Ground-state bootstrap of a Fermi–Pasta–Ulam–Tsingou chain with fixed ends

On the whole of ℝ³, with ħ = 1, H = ½(p_x² + p_y² + p_z²) + V and
  V = 0.5[x⁴ + (y − x)⁴ + (z − y)⁴ + z⁴].
Bound the ground energy E₀ on both sides.

Bounds, including derived ones, are rounded outwards (lower ones down, upper ones up). Widths and growth factors come from the printed numbers, and keep two significant digits.

Expanded, V = x⁴ − 2x³y + 3x²y² − 2xy³ + y⁴ − 2y³z + 3y²z² − 2yz³ + z⁴. The ground state is invariant under (x, y, z) → (−x, −y, −z) and (x, z) → (z, x). The partial derivatives of V are
  V_x = 4x³ − 6x²y + 6xy² − 2y³
  V_y = −2x³ + 6x²y − 6xy² + 4y³ − 6y²z + 6yz² − 2z³
  V_z = −2y³ + 6y²z − 6yz² + 4z³
Stationarity, ⟨[H, O]⟩ = 0, gives
  O = xp_x: ⟨p_x²⟩ = 4⟨x⁴⟩ − 6⟨x³y⟩ + 6⟨x²y²⟩ − 2⟨xy³⟩
  O = yp_y: ⟨p_y²⟩ = −2⟨x³y⟩ + 6⟨x²y²⟩ − 6⟨xy³⟩ + 4⟨y⁴⟩ − 6⟨y³z⟩ + 6⟨y²z²⟩ − 2⟨yz³⟩
  O = xp_y − yp_x: −2⟨x⁴⟩ + 2⟨x³y⟩ − 2⟨xy³⟩ − 6⟨xy²z⟩ + 6⟨xyz²⟩ − 2⟨xz³⟩ + 2⟨y⁴⟩ = 0
  O = yp_z − zp_y: 2⟨x³z⟩ − 6⟨x²yz⟩ + 6⟨xy²z⟩ − 2⟨y⁴⟩ + 2⟨y³z⟩ − 2⟨yz³⟩ + 2⟨z⁴⟩ = 0
So E₀ = ⟨ε⟩, with ε = 3x⁴ − 6x³y + 9x²y² − 6xy³ + 3y⁴ − 6y³z + 9y²z² − 6yz³ + 3z⁴.

Every state has ⟨O†O⟩ ≥ 0, and the ground state also has ⟨O†[H, O]⟩ ≥ 0, as O cannot lower its energy. For O = ∂_x + W, with a polynomial W, these are ⟨P⟩ ≥ 0 and ⟨N⟩ ≥ 0, where
  P = xV_x + W² − W_x, N = ½V_xx − 2WV_x + 0.5|∇W|², and likewise in the other variables.

From below:
  O = ∂_x + 1.3x − 0.4y − 0.1z: P₁ = 4x⁴ − 6x³y + 6x²y² − 2xy³ + 1.69x² − 1.04xy − 0.26xz + 0.16y² + 0.08yz + 0.01z² − 1.3
  O = ∂_y − 0.4x + 1.4y − 0.4z: P₂ = −2x³y + 6x²y² − 6xy³ + 4y⁴ − 6y³z + 6y²z² − 2yz³ + 0.16x² − 1.12xy + 0.32xz + 1.96y² − 1.12yz + 0.16z² − 1.4
  O = ∂_z − 0.1x − 0.4y + 1.3z: P₃ = −2y³z + 6y²z² − 6yz³ + 4z⁴ + 0.01x² + 0.08xy − 0.26xz + 0.16y² − 1.04yz + 1.69z² − 1.3
  ε − 0.5P₁ − 0.5P₂ − 0.5P₃ = x⁴ − 2x³y + 3x²y² − 2xy³ + y⁴ − 2y³z + 3y²z² − 2yz³ + z⁴ − 0.93x² + 1.04xy + 0.1xz − 1.14y² + 1.04yz − 0.93z² + 2
This equals 1.38 + vᵀGv, where the positive pivots of G's Gaussian elimination show that it is a sum of squares:
  v = (z², yz, y², xz, xy, x², 1), G = [1, −1, 0.46, 0, 0.08, −0.15, −0.465; −1, 2.08, −1, −0.08, 0.01, 0.08, 0.52; 0.46, −1, 1, −0.01, −1, 0.46, −0.57; 0, −0.08, −0.01, 0.3, −0.08, 0, 0.05; 0.08, 0.01, −1, −0.08, 2.08, −1, 0.52; −0.15, 0.08, 0.46, 0, −1, 1, −0.465; −0.465, 0.52, −0.57, 0.05, 0.52, −0.465, 0.62], pivots ≈ 1.0, 1.1, 0.52, 0.29, 0.070, 0.49, 0.025
Hence E₀ ≥ 1.38.

From above:
  O = ∂_x + 3x − 0.1y − 0.1z: N₄ = −24x⁴ + 36.8x³y + 0.8x³z − 37.2x²y² − 1.2x²yz + 13.2xy³ + 1.2xy²z − 0.4y⁴ − 0.4y³z + 6x² − 6xy + 3y² + 4.51
  O = ∂_y − 0.1x + 3y − 0.1z: N₅ = −0.4x⁴ + 13.2x³y − 0.4x³z − 37.2x²y² + 1.2x²yz + 36.8xy³ − 2.4xy²z + 1.2xyz² − 0.4xz³ − 24y⁴ + 36.8y³z − 37.2y²z² + 13.2yz³ − 0.4z⁴ + 3x² − 6xy + 6y² − 6yz + 3z² + 4.51
  O = ∂_z − 0.1x − 0.1y + 3z: N₆ = −0.4xy³ + 1.2xy²z − 1.2xyz² + 0.8xz³ − 0.4y⁴ + 13.2y³z − 37.2y²z² + 36.8yz³ − 24z⁴ + 3y² − 6yz + 6z² + 4.51
  −ε − 0.17N₄ − 0.17N₅ − 0.17N₆ = 1.148x⁴ − 2.5x³y − 0.068x³z + 3.648x²y² − 2.432xy³ − 0.068xz³ + 1.216y⁴ − 2.432y³z + 3.648y²z² − 2.5yz³ + 1.148z⁴ − 1.53x² + 2.04xy − 2.04y² + 2.04yz − 1.53z² − 2.3001
This equals −3.6 + vᵀGv:
  v = (z², yz, y², xz, xy, x², 1), G = [1.148, −1.25, 0.61, −0.034, 0, −0.11, −0.765; −1.25, 2.428, −1.216, 0, 0.04, 0, 1.02; 0.61, −1.216, 1.216, −0.04, −1.216, 0.61, −1.02; −0.034, 0, −0.04, 0.22, 0, −0.034, 0; 0, 0.04, −1.216, 0, 2.428, −1.25, 1.02; −0.11, 0, 0.61, −0.034, −1.25, 1.148, −0.765; −0.765, 1.02, −1.02, 0, 1.02, −0.765, 1.2999], pivots ≈ 1.1, 1.1, 0.61, 0.21, 0.041, 0.46, 0.051
Hence E₀ ≤ 3.6.

Give weight 1 to x, y and z and weight 2 to each momentum. Both conditions, for all O up to a total weight, and stationarity, for products of two such O, form a semidefinite program in the moments. Its least and greatest ⟨H⟩ bound E₀, and its duals are checked exactly. The width between the bounds is relative to the zero-point energy, E₀ − min V ≈ 2.17.

constraints | free moments | lower | upper | width | seconds
⟨V⟩ with position moments only | 13 | 0 | none | — | 0.04
weight 2, without ⟨O†[H, O]⟩ ≥ 0 | 12 | 1.53 | none | — | 0.04
weight 2 (13 operators) | 12 | 1.53 | 3.17 | 0.76 | 0.07
weight 3 (32 operators) | 32 | 2.1635 | 2.229 | 0.030 | 0.2
weight 4 (71 operators) | 65 | 2.168475 | 2.16932 | 3.9×10⁻⁴ | 1
weight 5 (140 operators) | 129 | 2.16851008 | 2.1685121 | 9.3×10⁻⁷ | 9
weight 6 (259 operators) | 225 | 2.16851029 | 2.16851031 | 9.2×10⁻⁹ | 83

Trial states give E₀ ≤ 2.40 (Hartree product) and E₀ ≤ 2.16851030 (24 oscillator states a variable). The bootstrap's upper bound passes the first at weight 3.

With constraints left out at weight 4, each bound's distance from the opposite end of the best interval, [2.16851029, 2.16851030], grows by the factor in brackets:

restriction | lower | upper
no O above weight 2 mixes variables | 1.97 (×5600) | 2.52 (×430)
no O above weight 2 mixes three variables | 2.168451 (×1.7) | 2.1697 (×1.5)
⟨O†[H, O]⟩ ≥ 0 only to weight 3, stationarity kept | 2.1635 (×140) | 2.229 (×75)
⟨O†O⟩ only to weight 3 | 2.1641 (×120) | 2.188 (×24)
no O of weight 4 acts on x or z | 2.1644 (×120) | 2.224 (×69)

The same constraints bound other means. The further columns are uncertified.

mean of | certified at weight 4 | a loose optimum at weight 2, without ⟨O†[H, O]⟩ ≥ 0 | Hartree product state
x² | [0.30437, 0.30492] | 0.43 | 0.25
y² | [0.32578, 0.32657] | 0.46 | 0.22
xy | [0.10931, 0.10978] | 0.16 | 0 within 10⁻⁴
xz | [0.05027, 0.05075] | 0.081 | 0 within 10⁻⁴
x⁴ | [0.25700, 0.25742] | 0.19 | 0.17
p_x² | [0.95357, 0.95411] | 0.67 | 1.01

The covariance of x and y is in [0.10931, 0.10978], so they are correlated. O = 0.8x + y + 0.8z − 0.03x³ − 0.04x²y − 0.01x²z − 0.01xz² − 0.04yz² − 0.03z³ has zero mean, ⟨O[H, O]⟩ ≤ 1.0567 and ⟨O²⟩ ≥ 1.0504, so E₁ − E₀ ≤ 1.006 (diagonalization gives 1.004). The variance of y is at least 0.325, so the dipole sum rule makes its polarizability at least 4 × 0.325² ≥ 0.422.